The anatomy of a DQG certificate for As₂, (10e, 8o)

The bond length is set to 2.09 Å. H is the Coulomb Hamiltonian of 10 electrons in the 8 natural orbitals of a ¹Ag CASSCF/cc-pVTZ solution, with 28 inner orbitals (7 ag, 1 b₁g, 3 b₂g, 3 b₃g, 1 au, 7 b₁u, 3 b₂u, 3 b₃u) kept full. This finite model is defined by its integrals in double precision, and its lower bounds say nothing about the continuum.

Orbitals (D2h labels; main atomic weights):
1 (ag): mainly s (σ); As 4s 98%
2 (b₁u): mainly s (σ); As 4s 78%, As 4p 22%
3 (ag): σ; As 4p 96%
4 (b₂u), 5 (b₃u): π; As 4p 99%
6 (b₂g), 7 (b₃g): π*; As 4p 99%
8 (b₁u): σ*; As 4p 72%, As 4s 20%

The determinant Φ with occupations |22222000⟩ lies at −4468.4908 hartree. E is H's lowest singlet eigenvalue, in millihartree (mEh) from there, and −E will be called the correlation energy. Which spin and symmetry blocks of the D, Q and G conditions carry the lower bound, and which squares hold its slack?

Energy bounds are rounded outwards (lower ones down, upper ones up). The gaps and percentages that follow come from the printed numbers, except the channels' shares in Φ and Ψ, which are rounded to add up to 100%.

⟨H⟩ is linear in the one- and two-electron density matrices (the moments), so its minimum under conditions that every state obeys is a lower bound, here certified in interval arithmetic. The minimizing moments are called the optimum. With annihilators a, occupations n = a†a and their total N, ⟨B†B⟩ ≥ 0 for any linear combination B of monomials aa (D), a†a† (Q) or a†a (G). For aaa (T1) or a†aa (T2), the three-electron terms cancel in ⟨B†B + BB†⟩ ≥ 0. T2′ is ⟨B†B + CC†⟩ ≥ 0, where C is of type a†aa and B adds single annihilators to it. The moments are spin-invariant, and obey the sum rules ⟨X(N − 10)⟩ = ⟨XS_z⟩ = 0 for X = 1 or a†a. So the 10 electrons form 15 singlet and 30 triplet pairs, and the 6 holes 6 and 9. The singlet operators are P(p,q) = (a_p↑a_q↓ + a_q↑a_p↓)/√2, P(p,p) = a_p↑a_p↓ and C(p,q) = (a†_p↑a_q↑ + a†_p↓a_q↓)/√2, and the triplets are represented by R(p,q) = a_p↑a_q↑ and M(p,q) = a†_p↑a_q↓. Each condition thus splits into a singlet and a triplet channel, which are matrices with a row for each operator.

Full CI (176 ¹Ag functions) gives a state Ψ with the leading weights |22222000⟩ 0.885, |22211110⟩ 0.026, |22220200⟩ 0.026, |22202020⟩ 0.026, |22121101⟩ 0.0086, |22112011⟩ 0.0086 and occupations 1.994, 1.987, 1.970, 1.902, 1.902, 0.105, 0.105, 0.034. Ψ proves E ≤ −93.279 and is numerically exact, so a lower bound's gap to that is its own slack. DQG gives E ≥ −102.24 in 0.1 s, a gap of 8.961 mEh, or 9.6% of the correlation energy.

The multipliers found write H − L = Σ w B†B, with L the bound and w ≥ 0 in mEh, up to the sum rules and the spin average. So in Φ the squares add up to −L = 102.24 mEh. These are the largest, with the leading terms of each normalized B (all such details are uncertified).
block | terms of B that annihilate Φ | its other terms | w | ⟨B†B⟩ in Φ | product
G singlet B₁u | 0.62 C(3,8) + 0.42 C(4,7) + 0.42 C(5,6) + … | 0.20 C(6,5) + 0.20 C(7,4) + 0.12 C(8,3) | 731 | 0.092 | 67.3
Q singlet Ag | 0.81 P†(2,2) + 0.50 P†(1,1) + 0.20 P†(1,3) + … | 0.09 P†(6,6) + 0.09 P†(7,7) + 0.06 P†(8,8) | 694 | 0.021 | 14.6
G triplet B₁u | 0.62 M(1,8) − 0.56 M(3,8) − 0.35 M(4,7) + … | 0.12 M(6,5) + 0.12 M(7,4) + 0.05 M(8,3) − 0.03 M(8,1) | 275 | 0.030 | 8.25
D singlet Ag | 0.90 P(8,8) + 0.28 P(6,6) + 0.28 P(7,7) + … | 0.09 P(3,3) + 0.07 P(2,2) + 0.07 P(4,4) + 0.07 P(5,5) + 0.04 P(1,1) + … | 124 | 0.025 | 3.10
That is 91% of the sum.

In Ψ they add up to the gap, and the bound would be exact if every B annihilated Ψ. These are the largest there.
block | terms of B that annihilate Φ | its other terms | w | ⟨B†B⟩ in Ψ | product
G singlet B₁u | 0.62 C(3,8) + 0.42 C(4,7) + 0.42 C(5,6) + … | 0.20 C(6,5) + 0.20 C(7,4) + 0.12 C(8,3) | 731 | 0.0019 | 1.39
Q singlet Ag | 0.81 P†(2,2) + 0.50 P†(1,1) + 0.20 P†(1,3) + … | 0.09 P†(6,6) + 0.09 P†(7,7) + 0.06 P†(8,8) | 694 | 0.0011 | 0.763
G singlet B₂u | 0.81 C(7,8) + 0.38 C(4,3) + 0.35 C(2,7) + … | 0.03 C(7,2) | 191 | 0.0023 | 0.439
G singlet B₃u | 0.81 C(6,8) + 0.38 C(5,3) + 0.35 C(2,6) + … | 0.03 C(6,2) | 191 | 0.0023 | 0.439
That is 34% of the sum.

Each channel's share of those two sums, over all its squares before rounding, and the bound without it:
channel | rows | in Φ | in Ψ | E ≥ without it | factor on the gap
D singlet | 36 | 3% | 3% | −103.83 | ×1.18
D triplet | 28 | < 1% | < 1% | −102.24 | ×1.00
Q singlet | 36 | 18% | 24% | −130.4 | ×4.14
Q triplet | 28 | < 1% | 6% | −103.76 | ×1.17
G singlet | 64 | 70% | 57% | −516 | ×47.2
G triplet | 64 | 9% | 10% | −108.77 | ×1.73

Without the G singlet, the optimum violates G, for example on orbitals 4, 5 [π] and 6, 7 [π*]. Take B₁ = a†₆↑a₅↑, B₂ = a†₅↓a₆↓ and B₃ = a†₄↑a₇↑.
rounded mean of | Ψ | optimum
B₁†B₁ = n₅↑(1−n₆↑) = n₅↑ − n₅↑n₆↑ | 0.943 | 0.792
B₂†B₂ = (1−n₅↓)n₆↓ = n₆↓ − n₅↓n₆↓ | 0.045 | 0.205
B₃†B₃ = (1−n₄↑)n₇↑ = n₇↑ − n₄↑n₇↑ | 0.045 | 0.205
B₁†B₂ = a†₅↑a₆↑a†₅↓a₆↓ = a†₅↑a†₅↓a₆↓a₆↑ | −0.164 | −0.402
B₁†B₃ = a†₅↑a₆↑a†₄↑a₇↑ = −a†₄↑a†₅↑a₇↑a₆↑ | −0.043 | −0.403
B₂†B₃ = a†₆↓a₅↓a†₄↑a₇↑ = −a†₄↑a†₆↓a₇↑a₅↓ | 0.017 | 0.000
For B = B₁ + B₂ + B₃, the last column gives ⟨B†B⟩ = 0.792 + 0.205 + 0.205 − 2×0.402 − 2×0.403 + 2×0.000 = −0.408, against 0.653 in Ψ.

Without the Q singlet, the optimum violates Q, for example on orbitals 2 [mainly s (σ)], 4 [π] and 7 [π*]. Take B₁ = a†₇↑a†₇↓, B₂ = a†₄↑a†₄↓ and B₃ = a†₂↑a†₂↓.
rounded mean of | Ψ | optimum
B₁†B₁ = (1−n₇↑)(1−n₇↓) = 1 − n₇↑ − n₇↓ + n₇↑n₇↓ | 0.929 | 0.902
B₂†B₂ = (1−n₄↑)(1−n₄↓) = 1 − n₄↑ − n₄↓ + n₄↑n₄↓ | 0.030 | 0.037
B₃†B₃ = (1−n₂↑)(1−n₂↓) = 1 − n₂↑ − n₂↓ + n₂↑n₂↓ | 0.006 | 0.017
B₁†B₂ = a₇↓a₇↑a†₄↑a†₄↓ = a†₄↑a†₄↓a₇↓a₇↑ | −0.164 | −0.204
B₁†B₃ = a₇↓a₇↑a†₂↑a†₂↓ = a†₂↑a†₂↓a₇↓a₇↑ | −0.050 | −0.122
B₂†B₃ = a₄↓a₄↑a†₂↑a†₂↓ = a†₂↑a†₂↓a₄↓a₄↑ | 0.010 | −0.018
For B = B₁ + 2B₂ + 2B₃, the last column gives ⟨B†B⟩ = 0.902 + 4×0.037 + 4×0.017 − 4×0.204 − 4×0.122 − 8×0.018 = −0.330, against 0.297 in Ψ.

Without the G triplet, the optimum violates G, for example on orbital 2 [mainly s (σ)]. For B = a†₂↑a₂↓, B†B = (1−n₂↑)n₂↓ = n₂↓ − n₂↑n₂↓ has the rounded mean 0.000 in Ψ, but −0.010 in that optimum.

Without the D singlet, the optimum violates D, for example on orbitals 4 [π] and 6, 7 [π*]. Take B₁ = a₄↓a₄↑, B₂ = a₆↓a₆↑ and B₃ = a₇↓a₇↑.
rounded mean of | Ψ | optimum
B₁†B₁ = n₄↑n₄↓ | 0.932 | 0.929
B₂†B₂ = n₆↑n₆↓ | 0.034 | 0.036
B₃†B₃ = n₇↑n₇↓ | 0.034 | 0.036
B₁†B₂ = a†₄↑a†₄↓a₆↓a₆↑ | −0.015 | −0.019
B₁†B₃ = a†₄↑a†₄↓a₇↓a₇↑ | −0.164 | −0.182
B₂†B₃ = a†₆↑a†₆↓a₇↓a₇↑ | 0.008 | −0.014
For B = B₁ + 2B₂ + 4B₃, the last column gives ⟨B†B⟩ = 0.929 + 4×0.036 + 16×0.036 − 4×0.019 − 8×0.182 − 16×0.014 = −0.107, against 0.368 in Ψ.

Without the Q triplet, the optimum violates Q, for example on orbitals 1, 2 [mainly s (σ)], 4 [π] and 7 [π*]. Take B₁ = a†₁↑a†₂↑ and B₂ = a†₄↑a†₇↑.
rounded mean of | Ψ | optimum
B₁†B₁ = (1−n₁↑)(1−n₂↑) = 1 − n₁↑ − n₂↑ + n₁↑n₂↑ | 0.000 | 0.002
B₂†B₂ = (1−n₄↑)(1−n₇↑) = 1 − n₄↑ − n₇↑ + n₄↑n₇↑ | 0.004 | 0.001
B₁†B₂ = a₂↑a₁↑a†₄↑a†₇↑ = a†₄↑a†₇↑a₂↑a₁↑ | 0.000 | 0.006
In the last column the cross term's size exceeds the Cauchy–Schwarz limit √(0.002×0.001) = 0.001. For B = B₁ − B₂, ⟨B†B⟩ = 0.002 + 0.001 − 2×0.006 = −0.009, against 0.004 in Ψ.

Dropping a single symmetry block of G gives these lower bounds, and factors on the gap.
symmetry | rows | singlet | triplet
Ag | 12 | −103.37 (×1.13) | −105.20 (×1.33)
B₁g | 4 | −103.41 (×1.13) | −102.24 (×1.00)
B₂g | 8 | −104.03 (×1.20) | −102.24 (×1.00)
B₃g | 8 | −104.03 (×1.20) | −102.24 (×1.00)
Au | 4 | −103.46 (×1.14) | −102.24 (×1.00)
B₁u | 12 | −516 (×47.2) | −104.67 (×1.27)
B₂u | 8 | −104.37 (×1.24) | −102.24 (×1.00)
B₃u | 8 | −104.37 (×1.24) | −102.24 (×1.00)

Adding three-index channels to DQG, one at a time:
added | rows | E ≥ | gap closed | seconds
T1 doublet | 168 | −99.81 | 27% | 0.2
T1 quartet | 56 | −102.19 | 0.6% | 0.1
T2′ doublet | 520 | −94.177 | 90% | 0.7
T2′ quartet | 224 | −98.24 | 45% | 0.2
all four | 968 | −94.177 | 90% | 1.0